At which order in the interaction does each density-matrix bound fail? H₂PPH⁻, (6e, 6o)

The model geometry is Cs, with these bond lengths in Å: P1–P2 2.17; P1–H1 1.44; P2–H2, P2–H3 1.45. Angles: H2–P2–P1 105°, H1–P1–P2 91°. Dihedral: H2–P2–P1–H1 −133°. H is the Coulomb Hamiltonian of 6 electrons in the 6 active orbitals of a ¹A′ CASSCF/cc-pVDZ solution, with 14 inner orbitals (11 a′, 3 a″) kept full. The orbitals listed are the canonical Hartree–Fock orbitals of this H. This finite model is defined by its integrals in double precision, and its lower bounds say nothing about the continuum.

Orbitals (Cs labels; main atomic weights):
1 (a′): σ(P2–H2, P2–H3); P2 3p 41%, H2/H3 1s 40%
2 (a″): σ(P2–H2, P2–H3); H2/H3 1s 58%, P2 3p 38%
3 (a′): σ(P1–H1); H1 1s 46%, P1 3p 41%
4 (a″): σ*(P2–H2, P2–H3); P2 3p 50%, H2/H3 1s 41%
5 (a′): σ*(P–H); H1 1s 27%, H2/H3 1s 25%, P1 3p 20%
6 (a′): σ*(P–H); P1 3p 25%, H2/H3 1s 23%, P2 3p 19%

The determinant Φ with occupations |222000⟩ lies at −683.1997 hartree. E is H's lowest singlet eigenvalue, in millihartree (mEh) from there, and −E will be called the correlation energy. Now let F be Φ's Fock operator and H(λ) = F + λ(H − F), with integrals again in double precision. E(λ) is its lowest singlet eigenvalue minus ⟨Φ|H(λ)|Φ⟩. How do the lower bounds on E(λ)/λ² depend on λ?

Energy bounds are rounded outwards (lower ones down, upper ones up). The gaps and percentages that follow come from the printed numbers, and are rounded up where marked ≤.

⟨H⟩ is linear in the one- and two-electron density matrices (the moments), so its minimum under conditions that every state obeys is a lower bound, here certified in interval arithmetic. The minimizing moments are called the optimum. With annihilators a, occupations n = a†a and their total N, ⟨B†B⟩ ≥ 0 for any linear combination B of monomials aa (D), a†a† (Q) or a†a (G). For aaa (T1) or a†aa (T2), the three-electron terms cancel in ⟨B†B + BB†⟩ ≥ 0. The moments are spin-invariant, and obey the sum rules ⟨X(N − 6)⟩ = ⟨XS_z⟩ = 0 for X = 1 or a†a.

The orbital energies are −408, −287, −264, 689, 690, 775 mEh. As λ → 0, E/λ² tends to the MP2 energy. In it, moving electrons i,j → a,b gives −c(x² + y² − xy)/Δ, with the repulsion integrals x = (i,a|j,b) and y = (i,b|j,a), the rise Δ in orbital energies, and c = 1, 2 or 4 orderings of the indices. The largest terms are:
2,2 → 4,4: (2,4|2,4) = 87, so −87²/1952 = −3.9
1,2 → 4,5: (1,4|2,5) = 39 and (1,5|2,4) = 46, so −4×(39² + 46² − 39×46)/2074 = −3.6
1,2 → 4,6: (1,4|2,6) = −39 and (1,6|2,4) = −45, so −4×(39² + 45² − 39×45)/2159 = −3.3
3,3 → 5,6: (3,5|3,6) = 55, so −2×55²/1993 = −3.0
3,3 → 5,5: (3,5|3,5) = 75, so −75²/1908 = −2.9
1,3 → 5,6: (1,5|3,6) = 34 and (1,6|3,5) = 33, so −4×(34² + 33² − 34×33)/2137 = −2.1
3,3 → 6,6: (3,6|3,6) = 61, so −61²/2078 = −1.8
From unrounded integrals, all terms add up to −28.62 (uncertified).

Bounds on E/λ², from above by the numerically exact full-CI state Ψ, with each gap as a share of that correlation energy. Pauli caps each spin orbital at one electron, and – was not solved.
λ | weight of Φ | upper | D+Pauli | DQ | DG | DQG | DQG+T1 | DQG+T1+T2
1/32 | 0.99999 | −28.9475 | −31858 (109954%) | −63.4 (119%) | −29.637 (2.4%) | −29.453 (1.7%) | −28.9581 (0.037%) | –
1/16 | 0.99994 | −29.2825 | −15986 (54492%) | −63.1 (115%) | −29.984 (2.4%) | −29.795 (1.8%) | −29.2930 (0.036%) | –
1/8 | 0.9998 | −29.9756 | −8051 (26759%) | −63.0 (110%) | −30.702 (2.4%) | −30.503 (1.8%) | −29.9859 (0.034%) | −29.9757 (≤ 0.00034%)
1/4 | 0.9989 | −31.4624 | −4086 (12887%) | −63.4 (102%) | −32.242 (2.5%) | −32.021 (1.8%) | −31.4728 (0.033%) | −31.4626 (≤ 0.00064%)
1/2 | 0.9948 | −34.9094 | −2108 (5938%) | −64.2 (84%) | −35.818 (2.6%) | −35.541 (1.8%) | −34.9228 (0.038%) | −34.9097 (0.00086%)
1 | 0.967 | −44.5214 | −1131 (2440%) | −66.1 (48%) | −45.803 (2.9%) | −45.349 (1.9%) | −44.5582 (0.083%) | −44.5230 (0.0036%)
2 | 0.593 | −89.3575 | −699 (682%) | −368 (312%) | −92.30 (3.3%) | −91.43 (2.3%) | −89.643 (0.32%) | −89.4231 (0.073%)
−1/2 | 0.9975 | −24.2192 | −2323 (9492%) | −75.8 (213%) | −24.766 (2.3%) | −24.629 (1.7%) | −24.2356 (0.068%) | −24.2193 (≤ 0.00042%)
−1 | 0.993 | −20.9794 | −1307 (6130%) | −107.2 (411%) | −21.463 (2.3%) | −21.328 (1.7%) | −21.0085 (0.14%) | −20.9797 (0.0014%)
seconds at λ = 1 | – | – | 0.02 | 0.03 | 0.04 | 0.05 | 0.09 | 0.4

If a gap in E goes as λᵖ, then doubling λ multiplies the gap in E/λ² by 2ᵖ⁻².
conditions | λ | p
D+Pauli | 1/32 to 1/16 | 2 + log₂(15956.7175/31829.0525) = 1.0
DQ | 1/32 to 1/16 | 2 + log₂(33.8175/34.4525) = 2.0
DG | 1/32 to 1/16 | 2 + log₂(0.7015/0.6895) = 2.0
DQG | 1/32 to 1/16 | 2 + log₂(0.5125/0.5055) = 2.0
DQG+T1 | 1/32 to 1/16 | 2 + log₂(0.0105/0.0106) = 2.0
To judge by these couplings: D+Pauli fails already at first order; DQ, DG, DQG and DQG+T1 get the second-order (MP2) term wrong; DQG+T1+T2 is too tight to measure.

An eigenvalue is the least value of a condition's mean square over B with coefficients of norm 1. These are uncertified, like the moments below (– if above −10⁻⁵).
λ | 1/8 | 1/4 | 1/2 | 1 | 2 | −1/2 | −1
G at the DQ optimum | −0.0013 | −0.0051 | −0.021 | −0.087 | −2.0 | −0.030 | −0.16
T1 at the DQG optimum | −0.00001 | −0.00006 | −0.00028 | −0.0019 | −0.039 | −0.00013 | −0.00039
T2 at the DQG optimum | −0.00002 | −0.00009 | −0.00046 | −0.0030 | −0.059 | −0.00022 | −0.00067

At λ = 1/4, the DQ optimum violates G, for example on orbitals 1, 2 [σ(P2–H2, P2–H3)]. Take B₁ = a†₁↑a₂↓ and B₂ = a†₂↑a₁↓.
rounded mean of | Ψ | DQ
B₁†B₁ = (1−n₁↑)n₂↓ = n₂↓ − n₁↑n₂↓ | 0.0002 | −0.0002
B₂†B₂ = n₁↓(1−n₂↑) = n₁↓ − n₁↓n₂↑ | 0.0003 | −0.0002
B₁†B₂ = a†₂↓a₁↑a†₂↑a₁↓ = −a†₂↑a†₂↓a₁↓a₁↑ | −0.0002 | −0.0006
The last column's −0.0002 for B₁ is already impossible, and the cross term makes it worse. For B = B₁ + B₂, ⟨B†B⟩ = −0.0002 − 0.0002 − 2×0.0006 = −0.0016, against 0.0001 in Ψ.

At λ = 1/4, the DQG optimum violates T1, for example on orbitals 2 [σ(P2–H2, P2–H3)], 4 [σ*(P2–H2, P2–H3)] and 5, 6 [σ*(P–H)]. Take B₁ = a₆↑a₄↑a₂↓ and B₂ = a₅↑a₄↑a₂↓ (braces are anticommutators).
rounded mean of | Ψ | DQG
{B₁†, B₁} = n₂↓n₄↑n₆↑ + (1−n₂↓)(1−n₄↑)(1−n₆↑) = 1 − n₂↓ − n₄↑ − n₆↑ + n₂↓n₄↑ + n₂↓n₆↑ + n₄↑n₆↑ | 0.000097 | 0.000066
{B₂†, B₂} = n₂↓n₄↑n₅↑ + (1−n₂↓)(1−n₄↑)(1−n₅↑) | 0.000089 | 0.000025
{B₁†, B₂} = [n₂↓n₄↑ − (1−n₂↓)(1−n₄↑)]a†₆↑a₅↑ = −(1 − n₂↓ − n₄↑)a†₆↑a₅↑ | 0.000091 | 0.000056
In the last column the cross term's size exceeds the Cauchy–Schwarz limit √(0.000066×0.000025) = 0.000041. For B = B₁ − B₂, ⟨B†B + BB†⟩ = 0.000066 + 0.000025 − 2×0.000056 = −0.000021, against 0.000004 in Ψ.

At λ = 1/4, the DQG optimum violates T2, for example on orbitals 4 [σ*(P2–H2, P2–H3)] and 5, 6 [σ*(P–H)]. Take B₁ = a†₅↓a₆↑a₄↑ and B₂ = a†₆↓a₅↑a₄↑.
rounded mean of | Ψ | DQG
{B₁†, B₁} = n₄↑(1−n₅↓)n₆↑ + (1−n₄↑)n₅↓(1−n₆↑) = n₅↓ − n₄↑n₅↓ + n₄↑n₆↑ − n₅↓n₆↑ | 0.000180 | 0.000177
{B₂†, B₂} = n₄↑n₅↑(1−n₆↓) + (1−n₄↑)(1−n₅↑)n₆↓ | 0.000119 | 0.000117
{B₁†, B₂} = −[n₄↑ + (1−n₄↑)]a†₆↑a†₆↓a₅↓a₅↑ = −a†₆↑a†₆↓a₅↓a₅↑ | −0.000144 | −0.000154
In the last column the cross term's size exceeds the Cauchy–Schwarz limit √(0.000177×0.000117) = 0.000144. For B = B₁ + B₂, ⟨B†B + BB†⟩ = 0.000177 + 0.000117 − 2×0.000154 = −0.000014, against 0.000011 in Ψ.

At λ = 2, the DQ optimum violates G, for example on orbitals 2 [σ(P2–H2, P2–H3)], 3 [σ(P1–H1)] and 5 [σ*(P–H)]. Take B₁ = a†₃↑a₂↑ and B₂ = a†₅↑a₂↑.
rounded mean of | Ψ | DQ
B₁†B₁ = n₂↑(1−n₃↑) = n₂↑ − n₂↑n₃↑ | 0.133 | 0.054
B₂†B₂ = n₂↑(1−n₅↑) = n₂↑ − n₂↑n₅↑ | 0.711 | −0.024
B₁†B₂ = −n₂↑a†₅↑a₃↑ | 0.001 | −0.483
The last column's −0.024 for B₂ is already impossible, and the cross term makes it worse. For B = B₁ + B₂, ⟨B†B⟩ = 0.054 − 0.024 − 2×0.483 = −0.936, against 0.846 in Ψ.

At λ = −1, the DG optimum violates Q, for example on orbitals 1, 2 [σ(P2–H2, P2–H3)], 3 [σ(P1–H1)] and 4 [σ*(P2–H2, P2–H3)]. Take B₁ = a†₄↑a†₄↓, B₂ = a†₂↑a†₂↓ and B₃ = a†₁↑a†₃↓.
rounded mean of | Ψ | DG
B₁†B₁ = (1−n₄↑)(1−n₄↓) = 1 − n₄↑ − n₄↓ + n₄↑n₄↓ | 0.99662 | 0.99678
B₂†B₂ = (1−n₂↑)(1−n₂↓) = 1 − n₂↑ − n₂↓ + n₂↑n₂↓ | 0.00186 | 0.00154
B₃†B₃ = (1−n₁↑)(1−n₃↓) = 1 − n₁↑ − n₃↓ + n₁↑n₃↓ | 0.00032 | 0.00051
B₁†B₂ = a₄↓a₄↑a†₂↑a†₂↓ = a†₂↑a†₂↓a₄↓a₄↑ | 0.03318 | 0.03907
B₁†B₃ = a₄↓a₄↑a†₁↑a†₃↓ = a†₁↑a†₃↓a₄↓a₄↑ | −0.00658 | −0.01061
B₂†B₃ = a₂↓a₂↑a†₁↑a†₃↓ = a†₁↑a†₃↓a₂↓a₂↑ | −0.00046 | 0.00006
For B = B₁ − 17B₂ + 11B₃, the last column gives ⟨B†B⟩ = 0.99678 + 289×0.00154 + 121×0.00051 − 34×0.03907 − 22×0.01061 − 374×0.00006 = −0.08069, against 0.47204 in Ψ.

The DQ gap is 17 times the DG gap with repulsion (λ = 1), and 178 times it with attraction (λ = −1).